Stability against breakup of charges (+4, +3, −3, −3) of masses (∞, 10, 2, 1) in a plane

Four point charges move in a continuous plane, with H = Σ pᵢ²/2mᵢ + Σᵢ<ⱼ qᵢqⱼ/rᵢⱼ and ħ = 1. Particles 1 to 4 have charges +4, +3, −3, −3 and masses ∞, 10, 2, 1. E is the bottom of the spectrum. Labels such as 13 name groups of particles. Is there a bound state, and by how much?

All bounds are rounded outwards (lower ones down, upper ones up), with T and the required −V rounded up. Percentages come from the printed numbers and, except the first trial function's, are rounded down.

By the HVZ theorem the continuum starts at the lowest breakup into two fragments. A trial energy proves binding only against lower bounds on those. A fragment with no attraction counts as 0, and a pair with attraction −g/r and ν = 1/mᵢ + 1/mⱼ has −2g²/ν. Triples are bounded below by a verified local energy (Barta) or by their pairs. Upper bounds come from Gaussians or from their own breakups. Rounded outwards:
13: g = 12, ν = 0.5, energy −576
14: g = 12, ν = 1, energy −288
23: g = 9, ν = 0.6, energy −270
24: g = 9, ν = 1.1, energy [−147.28, −147.27]
123: [−576.87, −576.00], not shown to be below its pair 13
124: [−288.44, −288.00], not shown to be below its pair 14
134: [−613.66, −611.22], at least 6.1% below its pair 13
234: [−271.11, −270.17], at least 0.062% below its pair 23

The breakups are:
fragments | their charges | energy
13 + 24 | +1, 0 | [−723.28, −723.27]
134 + 2 | −2, +3 | [−613.66, −611.22]
123 + 4 | +4, −3 | [−576.87, −576.00]
14 + 23 | +1, 0 | −558
124 + 3 | +4, −3 | [−288.44, −288.00]
234 + 1 | −3, +4 | [−271.11, −270.17]
12 + 34 | +7, −6 | 0
The lowest is 13 + 24.

A first trial function is exp(−Σ aᵢⱼrᵢⱼ²), with a₁₃ = 900, a₁₄ = 1.5, a₂₃ = 2.4, a₂₄ = 100 and the rest zero. Its kinetic energy is Σaν ≈ (900 × 0.5 + 1.5 × 1 + 2.4 × 0.6 + 100 × 1.1) ≈ 563. Each ⟨1/r⟩ is √(2π/Ω), where Ω is the pair's resistance in a network of conductances aᵢⱼ: Ω₁₂ = 0.2583, Ω₁₃ = 0.001110, Ω₁₄ = 0.2606, Ω₂₃ = 0.2580, Ω₂₄ = 0.009909, Ω₃₄ = 0.2603. The potential energy is 12 × 4.932 − 12 × 75.24 − 12 × 4.910 − 9 × 4.935 − 9 × 25.18 + 9 × 4.913 ≈ −1129. The total, about −566, is 22% short of −723.28.

Sums of such Gaussians, with every aᵢⱼ locally optimized as a random search adds terms, under a growing cap on their widths, give in ball arithmetic the upper bounds U. Margins are relative, and rounded down.
Gaussians | U | margin below −723.28 | seconds
1 | −568 | −21.5% | 0.1
3 | −685 | −5.30% | 0.4
8 | −719 | −0.592% | 1.2
20 | −762.09 | 5.36% | 2.3
60 | −772.69 | 6.83% | 4.6
200 | −773.70 | 6.97% | 15

U first passes −723.28 with 20 Gaussians. The system is bound, by at least 50.4. A separate splitting of H into triples gives E ≥ −914.3, so the binding energy is at most 192.

In the last trial state (⟨1/r⟩ is rounded so as to raise the energy, and ⟨r⟩ is uncertified):
pairs | qᵢqⱼ | ⟨1/r⟩ | ⟨r⟩ | ⟨r⟩ of the pair alone
12 | +12 | 25.527 | 0.0495 | –
13 | −12 | 85.734 | 0.0241 | 0.0208
14 | −12 | 35.395 | 0.0551 | 0.0417
23 | −9 | 37.076 | 0.0487 | 0.0333
24 | −9 | 33.991 | 0.0546 | 0.0611
34 | +9 | 26.605 | 0.0619 | –
Its potential energy is thus V ≤ −1547.3, and its kinetic energy is found to be T ≤ 435.94/m₂ + 1021.6/m₃ + 219.34/m₄. For other masses the same state, best dilated, gives E ≤ −V²/(4T). That proves binding if it's below each breakup whose fragments don't have opposite charges, since a 1/r tail binds any that do. For example:
change | T | E ≤ | those breakups ≥ | verdict
m₂ × 0.5 | 817.33 | −732.3 | −711.0 (13 + 24) | bound
m₂ × 0.9 | 778.58 | −768.7 | −721.8 (13 + 24) | bound
m₂ × 1.1 | 769.78 | −777.5 | −724.5 (13 + 24) | bound
m₂ × 2 | 751.94 | −795.9 | −730.3 (13 + 24) | bound
m₃ × 0.5 | 1284.6 | −465.9 | −435.3 (13 + 24) | bound
m₃ × 0.9 | 830.49 | −720.7 | −665.7 (13 + 24) | bound
m₃ × 1.1 | 727.30 | −822.9 | −780.9 (13 + 24) | bound
m₃ × 2 | 518.34 | −1154.7 | −1299.3 (13 + 24) | undecided
m₄ × 0.5 | 993.08 | −602.7 | −653.2 (13 + 24) | undecided
m₄ × 0.9 | 798.11 | −749.9 | −709.8 (13 + 24) | bound
m₄ × 1.1 | 753.80 | −794.0 | −736.6 (13 + 24) | bound
m₄ × 2 | 664.07 | −901.3 | −846.0 (13 + 24) | bound
At the original masses it's enough that −V ≥ 1496.2 > √(4 × 773.74 × 723.28). The repulsions add up to at most 545.8 and can only raise thresholds, so they could all be 9.3% stronger.